Moment hierarchy for a compass-type model on a four-coordinated trigonal net, K = (−1, −1)

Spins 1/2 with Pauli matrices σ = (X, Y, Z) sit on an infinite four-coordinated trigonal net. Its 3D cell has six sites (A1 to A6), and A2(0,−1,0) is A2 shifted by (0,−1,0) cells. Each cell's twelve bonds form two symmetry classes:
class 1, K₁ = −1: x-bonds A1–A2, A3–A6, A4–A5; y-bonds A1–A2(0,−1,0), A3–A6(1,0,0), A4–A5(1,1,1) (making chains)
class 2, K₂ = −1: z-bonds A1–A3, A1–A3(0,0,1), A2–A4, A2–A4(0,0,−1), A5–A6, A5–A6(0,0,1) (making chains)
H = Σ K σᵞᵢσᵞⱼ counts each bond once. Here γ is the bond's own axis. Bound the ground-state energy per site, e.

Bounds and proved ranges are rounded outwards (lower ends down, upper ends up), and a tiny safety margin can shift even round values. Gaps and percentages come from the printed numbers.

Let k₁, k₂ be the means of ⟨σᵞσᵞ⟩ over each class. Then e = −k₁ − k₂. A symmetry that permutes the bonds' axes permutes X, Y and Z with them, by a rotation that includes time reversal if the permutation is odd. Squares give a first bound. Products are symmetrized, so that anticommuting strings cancel, and a string outside H is bounded by ±1.
Call A1 site 0 and A2, A2(0,−1,0), A3, A3(0,0,1) sites 1 to 4, with T₁ = X₀X₁+Y₀Y₂ and T₂ = Z₀Z₃+Z₀Z₄. For V = −2.4 + T₁ + T₂,
  0 ≤ V² = 5.76 − 4.8 T₁ − 4.8 T₂ + T₁² + 2T₁T₂ + T₂².
On average T₁ = 2k₁, T₂ = 2k₂, T₁² = 2, T₁T₂ = 0 and T₂² ≤ 4, so −9.6 k₁ − 9.6 k₂ ≥ −11.76.
Multiplying by 5/48 gives e ≥ −1.2250.

Any state bounds e from above. These repeat a unit along the given cell vectors, perhaps with commuting or disjoint gates on top, so that interval arithmetic can evaluate them on the infinite lattice.
optimized unit | repeated by | e ≤
six unentangled spins | (1,0,0) (0,1,0) (0,0,1) | −1 + 10⁻⁶
six spins with 12 commuting gates exp(−iθSᶻSᶻ), one a bond, in local axes | (1,0,0) (0,1,0) (0,0,1) | −1.1211
one 12-site cluster | (1,0,0) (0,1,0) (0,0,2) | −1.0627
two 12-site clusters joined by six 4-site gates | (1,2,1) (1,0,0) (0,0,2) | −1.1234

The matrix ⟨P†Q⟩ over any list of operators is positive semidefinite in every state. A ground state averaged over symmetries keeps its energy, so entries can be equated under translations and 12 point operations, and many vanish or coincide by spin symmetries and time reversal. Optimizing over the remaining entries, or moments, is a semidefinite program, whose dual certificate is verified in interval arithmetic. The list is centred on A1, with 1 included, and reach is the sum of an operator's sites' distances from the centre, in bonds. For example, with A1, A2, A2(0,−1,0), A3 as sites 0 to 3, the matrix's real part includes
P \ Q | X₀ | X₁ | iY₀Z₃ | iZ₀Y₂
X₀ | 1 | k₁ | −k₂ | k₁
X₁ | k₁ | 1 | 0 | 0
iY₀Z₃ | −k₂ | 0 | 1 | 0
iZ₀Y₂ | k₁ | 0 | 0 | 1

rung | operators added (how many) | moments | e ≥ | relative gap to −1.1234 | uncertified k₁, k₂ | seconds
1 | X, Y, Z to reach 1 (15); H's own bond strings to reach 1 (4) | 3 | −1.2248 | 9.0% | 0.41, 0.82 | <0.1
2 | X, Y, Z to reach 5 (555); H's own bond strings to reach 7 (120) | 576 | −1.2248 | 9.0% | 0.41, 0.82 | 0.4
3 | other Pauli strings on bonds to reach 9 (2016) | 618 | −1.1565 | 2.9% | 0.31, 0.84 | 0.6
4 | products of spins two steps apart to reach 4 (702) | 918 | −1.1544 | 2.8% | 0.32, 0.84 | 1
5 | three-spin products to reach 5 (810) | 1144 | −1.1318 | 0.75% | 0.28, 0.86 | 2
6 | H's own bond strings to reach 9 (252); products of spins two steps apart to reach 8 (4392); three-spin products to reach 8 (3078) | 3948 | −1.1309 | 0.67% | 0.27, 0.86 | 52
Three-spin products live on connected triples.

Starting from rung 5's −1.1318, each group of operators is either dropped or extended by one shell, and the extensions' gains were used to choose rung 6:
operators | e ≥ if dropped | next reach (how many) | moments | e ≥ if extended
X, Y, Z | −1.1320 | not run | – | –
H's own bond strings | −1.1341 | 9 (252) | 1971 | −1.1314
other Pauli strings on bonds | −1.1320 | not run | – | –
products of spins two steps apart | −1.1330 | 6 (1962) | 1402 | −1.1315
three-spin products | −1.1544 | 6 (1782) | 1826 | −1.1314
Dropping three-spin products costs most, 0.0226 or 269% of that rung's gap. Adding other Pauli strings on bonds gained 0.0683 at first, but only 0.0002 of that is lost by dropping them now.

Rung 6 raises the −1.2250 worked out above to −1.1309, with a separate certificate that isn't printed. So −1.1309 ≤ e ≤ −1.1234, which is 0.1234 to 0.1309 below the unentangled state's −1. Diagonalizing 12 sites with periods (1,1,0) (1,0,1) (0,1,1) gives an uncertified −1.1291. Minimizing and maximizing a mean under rung 5 and e ≤ −1.1234 bounds it too.
symmetry-averaged mean | rung 6, uncertified | best trial state | proved range
k₁ | 0.272 | 0.243 | 0.203 to 0.348
k₂ | 0.859 | 0.880 | 0.776 to 0.920

At other values of K₂, rung 5 and a state with commuting gates, its repeating unit and angles chosen afresh for each row, give these bounds, beside the rung's uncertified means:
K₂ | e ≥ | e ≤ | relative gap | k₁ | k₂
−1.75 | −1.8228 | −1.8207 | 0.12% | 0.15 | 0.96
−1.5 | −1.5855 | −1.5821 | 0.21% | 0.17 | 0.94
−1.25 | −1.3536 | −1.3480 | 0.42% | 0.21 | 0.91
−0.75 | −0.9306 | −0.9075 | 2.5% | 0.38 | 0.74
−0.5 | −0.7739 | −0.7204 | 7.4% | 0.53 | 0.49
0 | −0.6580 | −0.6249 | 5.3% | 0.66 | 0.00